The magnetization curve of the spin-(½, 3/2, ½) Heisenberg chain of linked triangles with single-ion anisotropy

Each cell n ∈ ℤ has spins aₙ, bₙ and cₙ of lengths ½, 3/2 and ½ (ħ = 1), and

H = H₀ − h Sᶻ_total, with H₀ = Σₙ [aₙ·bₙ + bₙ·cₙ + aₙ·cₙ + 2 cₙ·aₙ₊₁ + (bᶻₙ)²].

Bound M, the ground state's Sᶻ per cell, for h ≥ 0.

Bounds on energies, M and h are rounded outwards (lower ones down, upper ones up). Widths come from the printed bounds.

Let e(h) be the ground-state energy per cell. At h = 4, the translates of

K = a₂·b₂ + b₂·c₂ + a₂·c₂ + c₁·a₂ + c₂·a₃ + (bᶻ₂)² − 3.25 aᶻ₂ − 0.75 aᶻ₃ − 4 bᶻ₂ − 0.75 cᶻ₁ − 3.25 cᶻ₂

add up to H. The lowest sectors of K begin at −5.012 for total Sᶻ = ½ (15 states), −5.858 for 3/2 (11), −5.822 for 5/2 (5) and −5.5 for 7/2 (1). So e(4) ≥ −5.858.

Below, L ≤ e comes in the same way from clusters of up to nine spins, with optimized weights. These are separate certificates, which are not printed, and L(4) = −5.804 improves on the bound from K. A matrix-product state with ⟨H₀⟩ ≤ ε and magnetization m (both rounded safely) gives e ≤ U = ε − hm, rounded up. Reversing all spins shows that M ≥ 0 for h > 0. A ground state at h is a trial state at h′, so (h′ − h)M ≤ U(h) − L(h′), and the best h′ on each side gives the last column. A cluster certificate proves M = 2.5 for h > 4.501.

h | ε | m | U | L | proved M
0 | −2.1522 | 0 | −2.1522 | −2.184 | within ±0.18
0.4 | −2.1148 | 0.1865 | −2.1894 | −2.224 | 0.01 to 0.36
0.8 | −1.9967 | 0.3821 | −2.3023 | −2.333 | 0.19 to 0.55
1.2 | −1.8928 | 0.5 | −2.4928 | −2.52 | 0.39 to 0.70
1.6 | −1.5652 | 0.7351 | −2.7413 | −2.772 | 0.55 to 0.92
2 | −1.2067 | 0.9345 | −3.0757 | −3.106 | 0.75 to 1.11
2.4 | −0.793 | 1.1227 | −3.4874 | −3.519 | 0.95 to 1.29
2.8 | −0.3183 | 1.3052 | −3.9728 | −4.001 | 1.13 to 1.47
3.2 | 0.2576 | 1.5 | −4.5424 | −4.56 | 1.35 to 1.54
3.6 | 0.2576 | 1.5 | −5.1424 | −5.157 | 1.45 to 1.66
4 | 1.2111 | 1.75 | −5.7889 | −5.804 | 1.57 to 1.91
4.4 | 2.25001 | 2 | −6.54999 | −6.55094 | 1.86 to 2.38
4.8 | 4.5 | 2.5 | −7.5 | −7.5 | 2.5

The trial states stay at m ≈ 3/2 (3/5 of saturation) from h = 3.2 to 3.6, but with U − L up to 0.0176 there, M is held only loosely. The trial state at h = 3.2 has, averaged over n, ⟨aᶻₙ⟩ = 0.125, ⟨bᶻₙ⟩ = 1.250, ⟨cᶻₙ⟩ = 0.125, ⟨aₙ·bₙ⟩ = −0.287, ⟨bₙ·cₙ⟩ = −0.287, ⟨aₙ·cₙ⟩ = 0.034, ⟨cₙ·aₙ₊₁⟩ = −0.484 and ⟨(bᶻₙ)²⟩ = 1.765.

At h = 3.6, the rows 3.2 and 4 give (−4.56 + 5.1424)/0.4 ≤ M ≤ (−5.1424 + 5.804)/0.4. That interval depends on the cluster (a run of sites in the order a₁, b₁, c₁, a₂, …) as follows.

best of up to three clusters of each length, by the sum of both L | L(3.2) | L(4) | M(3.6) | width, as a part of saturation | time
a₁…a₂ | −4.756 | −5.896 | 0.96 to 1.89 | 37% | 0.06 s
a₁…b₂ | −4.603 | −5.861 | 1.34 to 1.80 | 18% | 0.2 s
b₁…a₃ | −4.594 | −5.82 | 1.37 to 1.70 | 13% | 0.2 s
a₁…a₃ | −4.573 | −5.815 | 1.42 to 1.69 | 11% | 0.3 s
a₁…b₃ | −4.564 | −5.813 | 1.44 to 1.68 | 9.6% | 1 s
first table (up to 9 spins) | −4.56 | −5.804 | 1.45 to 1.66 | 8.4% | 3 s

The rounded table can't prove an exactly flat plateau, but it limits how wide one can be. A state of magnetization M has ⟨H₀⟩ ≥ L + hM for every row of the first table. To be a ground state it must lie at or below every trial energy, which is possible only between the fields listed here for chosen values of M.

M | ⟨H₀⟩ ≥ | lowest h | highest h
1/2 | −1.92 | (−1.92 + 1.9967)/(0.5 − 0.3821) ≥ 0.65 | (−1.5652 + 1.92)/(0.7351 − 0.5) ≤ 1.51
3/2 | 0.243 | (0.243 + 0.3183)/(1.5 − 1.3052) ≥ 2.88 | (1.2111 − 0.243)/(1.75 − 1.5) ≤ 3.88